Relaxation rate of a birth–death process with stimulated and spontaneous emission

A count n = 0, 1, 2, … rises by one at rate b(n) = 2n(n − 1) + (n + 1) (pairwise autocatalysis + stimulated and spontaneous emission) and falls by one at rate d(n) = 0.1n(n − 1)(n − 2) + 3 min(n, 2) (three-body loss + service). Bound the generator's gap Δ, with no cut-off on n.

Bounds are rounded outwards (lower ones down, upper ones up), and the constant B in Hardy's inequality is rounded up. Percentages come from the printed bounds.

For any observable f, the differences f(n+1) − f(n) decay under a tridiagonal matrix whose row n is −d(n), a(n) = b(n) + d(n+1), −b(n+1). Constants drop out, so its lowest level is Δ. A positive trial vector with successive ratios v(n) gives Chen's Barta-type bound Δ ≥ inf κ(n), κ = a(n) − d(n)/v(n−1) − b(n+1)v(n).
With v = 1, κ = 0.3n² − 4.3n − 1 for n ≥ 2, and runs 2, −2, −8.4, −11.2, −13.4, −15, −16, −16.4, −16.2, −15.4, …. Its least value is at n = 7, and gives no bound.

From π(n+1)/π(n) = b(n)/d(n+1), the equilibrium π runs 0.00015, 0.000049, 0.000016, 0.000017, 0.000033, 0.000079, 0.00020, 0.00050, 0.0012, 0.0025, 0.0049, 0.0090, 0.015, 0.024, 0.034, 0.047, 0.059, 0.071, 0.081, 0.087, 0.089, 0.086, …, with median 20 and peaks at 0 and 20. Hardy's inequality gives Δ ≥ 1/(4B), where B is the largest product of a tail's probability and the resistance Σ1/(πb) between it and the median. From the unrounded π, the largest on each side are 0.000195 × 24117 for n ≤ 1 and 0.238 × 0.0548 for n ≥ 24. So Δ ≥ 1/(4 × 4.71) ≥ 0.0530.

To force κ ≥ x, take p(n) = b(n+1)v(n) from the pivots p(n) = a(n) − x − b(n)d(n)/p(n−1):
n | b | d | a | p at x = 0.177, rounded down | at 0.179, up
0 | 1 | 0 | 4 | 3.823 | 3.821
1 | 2 | 3 | 8 | 6.253 | 6.251
2 | 7 | 6 | 13.6 | 6.706 | 6.703
3 | 16 | 6.6 | 24.4 | 8.475 | 8.467
4 | 29 | 8.4 | 41 | 12.07 | 12.06
5 | 46 | 12 | 64 | 18.08 | 18.05
6 | 67 | 18 | 94 | 27.11 | 27.01
7 | 92 | 27 | 131.6 | 39.79 | 39.46
8 | 121 | 39.6 | 177.4 | 56.8 | 55.8
9 | 154 | 56.4 | 232 | 78.9 | 76.17
10 | 191 | 78 | 296 | 107 | 100.3
11 | 232 | 105 | 370 | 142.1 | 127
12 | 277 | 138 | 454.6 | 185.4 | 153.5
13 | 326 | 177.6 | 550.4 | 237.9 | 173.1
14 | 379 | 224.4 | 658 | 300.3 | 166.6
15 | 436 | 279 | 778 | 372.7 | 47.67
16 | 497 | 342 | 911 | 454.7 | −2654
17 | 562 | 414 | 1057.6 | 545.7 | –
18 | 631 | 495.6 | 1218.4 | 645.1 | –
19 | 704 | 587.4 | 1394 | 752.7 | –
20 | 781 | 690 | 1585 | 868.8 | –
21 | 862 | 804 | 1792 | – | –
As p(20) ≥ b(21), continue with v = 1. Then κ(21 + j) − 0.177 ≥ 0.3j² + 8.3j + 40.823 ≥ 0, so Δ ≥ 0.177. The pivot −2654 shows that a finite block has a level at or below 0.179, so Δ ≤ 0.179.

The same two tests, with x optimized:
pivots kept | tail v | Δ ≥ | Δ ≤ | width over the best upper bound | seconds
4 | 1 | none | 0.920 | – | 0.04
8 | 1 | none | 0.198 | – | 0.04
12 | 1 | none | 0.1792 | – | 0.04
16 | 1 | none | 0.17820 | – | 0.04
20 | 1 | 0.17781 | 0.178068 | 0.14% | 0.04
24 | 1 | 0.178016 | 0.178041 | 0.014% | 0.05
28 | 1 | 0.178030 | 0.178034 | 0.0022% | 0.04

So 0.178030 ≤ Δ ≤ 0.178034, a width of 0.0022% of the upper bound. Hardy reaches 30% of that bound. The test function n has ⟨b⟩/Var n ≈ 851/20.5, about 233 times that bound (uncertified).